Bounds on the spread of a π₁ hole in 1,2,5-thiadiazole

1,2,5-Thiadiazole, C₂H₂N₂S, is the planar ring S–N–CH–CH–N, numbered 1 to 5 in that order. The ring atoms lie on a circle in the yz plane, with z pointing from its centre to S1 and numbers increasing from +z towards +y, and outside bonds are radial. Its bonds, and their symmetric copies, are S1–N2 = 1.66, N2–C3 = 1.31, C3–C4 = 1.44 and C–H = 1.09 Å. Ĥ is the Coulomb Hamiltonian of 6 π electrons (38 more are frozen) in 5 orbitals: π₁² π₂² π₃² of Hartree–Fock (RHF) in cc-pVDZ, and the 2 virtual π combinations closest to the STO-3G space. Its rounded integrals define a finite-basis problem, not the continuum one. Energies are in eV, with totals counted from E(RHF) = −583.302 Eh. The Fock levels are π₁ −16.21 (26% on S1), π₂ −11.65 (38% each on N2 and N5), π₃ −10.03 (59% on S1), π₄ 4.35 (29% each on N2 and N5) and π₅ 8.50 (38% each on C3 and C4). Percentages are uncertified weights of orbitals on atoms and, below, of vectors in excitations i → a of the RHF determinant (only the largest are listed).

ψ is the lowest of 28 ¹A₁ states (in C₂v). An electron is suddenly removed from π₁. Bound the probability F(t) that the ion is left less than t above ψ, from k Lanczos steps on the normalized hole state. Their diagonal and off-diagonal elements a_k and b_k are fixed by its first 2k energy moments (ψ comes from an untimed, verified diagonalization). Bounds are rounded outwards. Widths are taken from the printed bounds; other table entries, intermediate steps and diagnostics use unrounded values.

The π₁ spin orbital has occupation 0.9847, and its hole spreads over 39 ²B₁ states with mean a₁ = 16.529, against Koopmans' 16.21. The variance, b₁² = 3.032², is 45% π₂² → π₄, 29% π₃² → π₄ and 15% π₂ π₃ → π₅. By Cantelli, F(13) ≤ 3.032²/(3.032² + 3.529²) ≈ 0.425 and F(25) ≥ 8.471²/(3.032² + 8.471²) ≈ 0.886.

With a₂ = 20.358 and b₂ = 5.253, the orthonormal polynomials at t = 19 are p₁ = 2.471/3.032 = 0.8150 and p₂ = (−1.358×0.8150 − 3.032)/5.253 = −0.7879. So a line at 19 can hold at most 1/(1 + 0.8150² + 0.7879²) ≈ 0.438. It does so when the Lanczos matrix is extended to 3×3 with the diagonal element 19 − 5.253×0.8150/(−0.7879) ≈ 24.4, which gives the rounded weights 0.5396 at 14, 0.4377 at 19 and 0.0228 at 28.3. By the Chebyshev–Markov–Stieltjes inequalities, its weight below t, without and with that line, encloses the true one: F(19) is in [0.539, 0.978]. No gap is needed.

The chain goes on with (a, b) = (32.9, 9.5), (32.0, 12.6), …, and 19 steps take 0.4 ms. The table bounds F(t), and its last row the most that any cell of a fine partition of the energy axis can hold:
t | k = 1 | k = 2 | k = 4 | k = 8 | k = 16 | k = 19
13 | [0, 0.425] | [0, 0.289] | [0, 0.121] | [0.001, 0.041] | [0.002, 0.003] | [0.002, 0.003]
15 | [0, 0.798] | [0, 0.795] | [0.102, 0.708] | [0.357, 0.655] | [0.617, 0.618] | [0.617, 0.618]
16 | [0, 0.971] | [0.068, 0.891] | [0.361, 0.752] | [0.561, 0.666] | [0.617, 0.618] | [0.617, 0.618]
17 | [0.023, 1] | [0.253, 0.929] | [0.480, 0.802] | [0.599, 0.686] | [0.617, 0.618] | [0.617, 0.618]
18 | [0.190, 1] | [0.419, 0.956] | [0.541, 0.868] | [0.613, 0.734] | [0.617, 0.687] | [0.617, 0.629]
19 | [0.398, 1] | [0.539, 0.978] | [0.584, 0.943] | [0.622, 0.862] | [0.715, 0.717] | [0.716, 0.717]
21 | [0.684, 1] | [0.698, 1] | [0.730, 0.997] | [0.823, 0.984] | [0.969, 0.972] | [0.970, 0.972]
25 | [0.886, 1] | [0.919, 1] | [0.954, 1] | [0.966, 0.999] | [0.978, 0.996] | [0.979, 0.996]
any one line | ≤ 1 | ≤ 0.85 | ≤ 0.67 | ≤ 0.64 | ≤ 0.62 | ≤ 0.62

Diagonalization (uncertified) finds the main lines 0.62 at 14.37 (59% π₁ hole), 0.098 at 18.02 (33% π₃² → π₄), 0.25 at 20.19 (35% π₂² → π₄) and 0.018 at 24.93 (28% π₁ π₂ → π₅). By k = 19, at least 38% of the π₁ hole is provably outside its strongest line.

For each hole, the same bounds on F at a window's two ends bound the weight in it:
hole | occupation | a₁ | b₁ | k | heaviest Ritz line | window | weight in it
π₁ | 0.985 | 16.53 | 3.03 | 19 | 0.615 at 14.37 | 12 to 16 | [0.615, 0.616]
π₂ | 0.957 | 12.54 | 3.31 | 18 | 0.886 at 11.48 | 9 to 13 | [0.885, 0.886]
π₃ | 0.985 | 10.32 | 2.56 | 19 | 0.965 at 9.86 | 8 to 12 | [0.964, 0.965]